The 0–0 Franck–Condon factor for ³¹P₂⁻ → ³¹P₂

In the photodetachment of ³¹P₂⁻, each electronic state has a vibrational Hamiltonian H = −B d²/dρ² + V on ρ = r/rₑ > 0, where r is the bond length and z = 1 − 1/ρ. In cm⁻¹, for the reduced mass 15.487 u, without rotation or electron spin:

³¹P₂⁻ (²Π): rₑ = 1.99 Å, B = 0.2749, V = 403600z² − 455000z³ − 553000z⁴ + 89000z⁵ + 20000000z⁶, fitted to CCSD(T)/def2-TZVPPD energies from 1.77 to 2.28 Å.
³¹P₂ (¹Σ⁺): rₑ = 1.908 Å, B = 0.299, V = 507000z² − 540000z³ − 1030000z⁴ + 160000z⁵ + 36000000z⁶, fitted to CCSD(T)/def2-TZVPP energies from 1.70 to 2.16 Å.

Outside those ranges each V is only made to keep a single well. These rounded numbers define the problem. Use energy bounds to enclose q, the squared overlap in r of the two exact ground states. All claims are about this model, not about experiment.

Bounds, including any figure marked "at least", are rounded outwards (lower ones down, upper ones up), with Eckart's ε − L and α rounded up, and β − L down. Percentages, ratios and ⟨V⟩ (as ε less the kinetic energy) come from the printed numbers, but ε − L for several functions does not.

If a trial state has energy ε, and L ≤ E₀ and ε < β ≤ E₁, then Eckart's inequality limits its angle α from the ground state: sin²α ≤ (ε − L)/(β − L), in radians. A better L is Temple's, ε − σ²/(β − ε), where σ² is the energy variance. Kratzer's potential D(z − η)² supplies a first L, and β, through its levels D(1 − η)²(1 − g/n²), with g = D/B and n = v + ½ + √(g + ¼).

For ³¹P₂⁻, V ≥ 323100z² (g = 1175300) gives L = 297.8, and V ≥ 323000z² gives β = 892.1. The state ρ^1209.85 exp(−1208ρ) has kinetic energy 0.2749·1208²/2418.7 = 165.854 and ⟨V⟩ ≈ 166.486, so ε ≤ 332.340. Then sin²α ≤ 34.6/594.3, and α ≤ 0.244. Its energy variance is 87.30, so Temple's bound is L = 332.183, which gives sin²α ≤ 0.157/559.9 and α ≤ 0.0168. On a grid, uncertified, α = 0.0047.

For ³¹P₂, V ≥ 415000z² (g = 1388000) gives L = 352.1, and V ≥ 418000(z − 0.0007)² − 2 gives β = 1055.1. The state ρ^1298.8 exp(−1297ρ) has kinetic energy 0.299·1297²/2596.6 = 193.707 and ⟨V⟩ ≈ 194.717, so ε ≤ 388.424. Then sin²α ≤ 36.4/703.0, and α ≤ 0.230. Its energy variance is 99.45, so Temple's bound is L = 388.274, which gives sin²α ≤ 0.150/666.8 and α ≤ 0.0150. On a grid, uncertified, α = 0.0043.

In r the trial states decay as exp(−607.03518r) and exp(−679.76939r), and peak at 1.9930 and 1.9106 Å. With I(n, k) = Γ(n)/kⁿ their overlap is

I(2509.65, 1286.80457)/√(I(2420.7, 1214.07036)·I(2598.6, 1359.53878)) ≈ 0.57161 ≈ cos 0.96233.

Angles between states obey the triangle inequality, so with Temple's bounds the exact states are 0.96233 ± 0.0318 apart, and 0.297 ≤ q ≤ 0.357. The table's later rows mix in neighbouring powers of ρ, equally on both sides, and θ is the angle between the two trial states.

functions | L from | ε − L of ³¹P₂⁻ | α of ³¹P₂⁻ | ε − L of ³¹P₂ | α of ³¹P₂ | θ | q | width/0.3272085 | time
1 | Kratzer | 34.6 | 0.244 | 36.4 | 0.230 | 0.9623 | [0.01, 0.78] | 235% | –
1 | Temple | 0.157 | 0.0168 | 0.150 | 0.0150 | 0.96233 | [0.297, 0.357] | 18% | 5 ms
3 | Temple | 0.157 | 0.0168 | 0.149 | 0.0150 | 0.96237 | [0.297, 0.357] | 18% | 8 ms
5 | Temple | 4.50×10⁻⁵ | 0.000284 | 2.83×10⁻⁵ | 0.000207 | 0.9618371 | [0.32673, 0.32767] | 0.29% | 10 ms
7 | Temple | 1.73×10⁻⁶ | 5.56×10⁻⁵ | 2.15×10⁻⁶ | 5.68×10⁻⁵ | 0.9618338 | [0.32709, 0.32731] | 0.067% | 20 ms
9 | Temple | 7.24×10⁻⁹ | 3.60×10⁻⁶ | 1.63×10⁻⁹ | 1.57×10⁻⁶ | 0.961833433 | [0.3271986, 0.3272085] | 0.0030% | 40 ms

Three functions gain almost nothing over one. From 1 to 9 functions the sum of Temple's two gaps shrinks 3.5×10⁷-fold, but that of the angles, which go as their square roots, only 6200-fold. In the last row ³¹P₂⁻ contributes 70% of the total. Harmonic states exp(−a(r − rₑ)²/2), with a₁ = 305.972 and a₂ = 357.694 Å⁻² and centres 0.082 Å apart, would give q = [2√(a₁a₂)/(a₁ + a₂)]·exp(−0.082²a₁a₂/(a₁ + a₂)) ≈ 0.32894, too high by at least 0.0017. In the Franck–Condon approximation, at least 67.2% of the transitions leave ³¹P₂ vibrationally excited. The nine functions put the zero-point energies in [332.29575, 332.29576] and [388.38052, 388.38053], so it changes by an amount in [56.08476, 56.08478] cm⁻¹.

Gaps and ratios use the printed bounds unless stated. Intermediate decimals and uncertified values are each rounded from full precision.